Delsarte–Yudin bounds for 230 particles on the sphere S⁶ with the Coulomb repulsion 1/r

N = 230 classical particles lie on the unit sphere in ℝ⁷, and r is the chord between two. The energy E sums 1/r over all 26335 pairs, and E₀ is its minimum.

Bounds are rounded outwards (lower ones down, upper ones up). Gaps come from the printed bounds, and shares of the gap are rounded so that they add up.

With t = x·y = 1 − r²/2, a pair has f(t) = 1/(2 − 2t)^(1/2). The zonal polynomials of S⁶ are P₁ = t, P₂ = (7t² − 1)/6, P₃ = (3t³ − t)/2, P₄ = (33t⁴ − 18t² + 1)/16, P₅ = (143t⁵ − 110t³ + 15t)/48, P₆ = (143t⁶ − 143t⁴ + 33t² − 1)/32, P₇ = (221t⁷ − 273t⁵ + 91t³ − 7t)/32, … By the addition theorem, each structure factor S_k = 1 + (1/115) Σ_pairs P_k(t) is a sum of squares. For h = Σ c_k P_k,
E = 26450 c₀ − 115 h(1) + Σ_pairs (f − h) + 115 Σ_(k≥1) c_k S_k,
so E₀ ≥ 26450 c₀ − 115 h(1) if h ≤ f and c₁, c₂, … ≥ 0.

Where should h touch f? The uniform moments are ⟨t^j⟩ = 0, 1/7, 0, 1/21, 0, 5/231, 0, 5/429, … If S₁ to S_m vanished, a particle's 229 partners would have Σ t^j = 230⟨t^j⟩ − 1 = −1, 223/7, −1, 209/21, −1, 919/231, −1, 721/429, … up to j = m. Rule m, the Gauss or Radau quadrature for these sums, puts w partners at each root t of a polynomial. As f's derivatives are nonnegative, its Hermite interpolant there is an h ≤ f. Each has c_k ≥ 0, and proves E₀ ≥ 115 Σ w f. The last column is the rule's own 1 + Σ w P_(m+1)(t), which no real configuration can make negative. All entries are calculated from the unrounded t and w.
m | polynomial | t (w) | f(t) | lower bound | S_(m+1)
1 | 229t + 1 | −0.004 (229) | 0.7056 | 18581 | −37
2 | (t + 1)(133t − 18) | −1 (28.18), 0.135 (200.82) | 0.5000, 0.7604 | 19182 | −40
3 | 259t² + 7t − 36 | −0.387 (111.69), 0.360 (117.31) | 0.6005, 0.8836 | 19632 | −11
4 | (t + 1)(162t² − 29t − 18) | −1 (6.17), −0.256 (132.81), 0.435 (90.01) | 0.5000, 0.6310, 0.9404 | 19727.9 | −12
5 | 585t³ + 63t² − 181t − 7 | −0.594 (44.56), −0.038 (126.65), 0.525 (57.79) | 0.5600, 0.6939, 1.026 | 19795.2 | −3.6
6 | (t + 1)(2871t³ − 279t² − 783t + 31) | −1 (1.66), −0.496 (61.78), 0.039 (117.36), 0.554 (48.2) | 0.5000, 0.5781, 0.7214, 1.059 | 19808.97 | −2.4
7 | 1947t⁴ + 924t³ − 810t² − 252t + 31 | −0.762 (11.81), −0.379 (70.15), 0.097 (104), 0.569 (43.05) | 0.5328, 0.6021, 0.7441, 1.077 | 19813.56 | 1.8
At m = 8, the rule has a root outside (−1, 1). Rule 7 has S₉ = 4.3, S₁₀ = 0.29, S₁₁ = −1.7, S₁₂ = 1.5, S₁₃ = 1.8.

For an explicit h of degree 6, round the nodes to −1, −0.5, −0.5, 0.05, 0.05, 0.55, 0.55 (doubled where h is tangent). Calculated unrounded and shown to 6 decimals, f's divided differences are
order 0: 0.5, 0.57735, 0.57735, 0.725476, 0.725476, 1.054093, 1.054093
order 1: 0.154701, 0.19245, 0.26932, 0.38183, 0.657233, 1.171214
order 2: 0.075499, 0.139763, 0.204563, 0.550806, 1.027963
order 3: 0.061204, 0.117817, 0.329755, 0.954313
order 4: 0.053917, 0.201846, 0.594817
order 5: 0.095438, 0.374259
order 6: 0.179885
h = 0.5 + 0.154701(t + 1) + 0.075499(t + 1)(t + 0.5) + 0.061204(t + 1)(t + 0.5)² + 0.053917(t + 1)(t + 0.5)²(t − 0.05) + 0.095438(t + 1)(t + 0.5)²(t − 0.05)² + 0.179885(t + 1)(t + 0.5)²(t − 0.05)²(t − 0.55)
= 0.707075 + 0.354753t + 0.255522t² + 0.186045t³ + 0.236598t⁴ + 0.338282t⁵ + 0.179885t⁶
= 0.758738 + 0.468023 P₁ + 0.378157 P₂ + 0.297508 P₃ + 0.201931 P₄ + 0.113549 P₅ + 0.040254 P₆.
Here f − h = (t + 1)(t + 0.5)²(t − 0.05)²(t − 0.55)² f⁽⁷⁾(ξ)/5040 ≥ 0, h(1) = 2.25816 and E₀ ≥ 19808.9.

Rule 7 violates S₁₁ ≥ 0. Linear programs go further, with h ≤ f proved in interval arithmetic.
degree | k > 7 held at S_k ≈ 0 | nearest shells t (w) with w ≥ 0.01, uncertified | lower bound | next S_k ≤ −0.002 (k ≤ 24) | seconds
11 | 11 | −0.208 (48.34), 0.128 (89.78), 0.573 (41.59) | 19814.20 | – | 0.04

The best of 133 numerical descents has, numerically, 115 kinds of site, with t from −1 to 0.690. Its verified energy gives 19814.20 ≤ E₀ ≤ 19818.25. Random positions average 20064.8, so the correlation energy (the amount that the upper bound saves) is 246.6. Relative to the correlation energy, the gap is 502% at degree 1, 258% at 2, 76% at 3, 37% at 4, 9.3% at 5, 3.8% at 6, 1.9% at 7 and 1.6% at 11.

Of the remaining gap of 4.05, Σ (f − h) supplies 84.6% (all shares are uncertified, and from unrounded values). Here the trial's pairs are assigned to the relaxed optimum's nearest shell in t:
r | partners, relaxed | partners, trial | share of gap
0.924 | 41.6 | 45.5 | 44.3%
1.320 | 89.8 | 79.93 | 7.7%
1.554 | 48.3 | 56.9 | 1.0%
1.727 | 42.8 | 44.09 | 2.3%
1.905 | 6.47 | 2.58 | 29.3%
The S_k supply 15.4%. Forbidding P_k at degree 11 adds the last column to the relative gap. A 0 means zero within the solvers' tolerance.
k | c_k | relaxed S_k | trial S_k | share of gap | loss
1 | 0.471 | 0 | 0 | 0% | 1700%
2 | 0.389 | 0 | 2.5×10⁻⁵ | under 0.1% | 424%
3 | 0.317 | 0 | 0 | 0% | 199%
4 | 0.234 | 0 | 0.0015 | 1.0% | 64%
5 | 0.149 | 0 | 0 | 0% | 28%
6 | 0.0732 | 0 | 0.069 | 14.4% | 6.2%
7 | 0.0248 | 0 | 0 | 0% | 1.3%
8 | 0 | 2.3 | 3.9 | 0% | 0
9 | 0 | 3.1 | 0 | 0% | 0
10 | 0 | 0.36 | 1.7 | 0% | 0
11 | 0.00424 | 0 | 0 | 0% | 0.26%

No slack term can exceed the gap, so a ground state has every r ≥ 0.15 (by interval bounds on the last f − h; the trial's least is 0.787) and S₁ ≤ 4.05/(115c₁) ≤ 0.075, or |Σx| ≤ 4.2.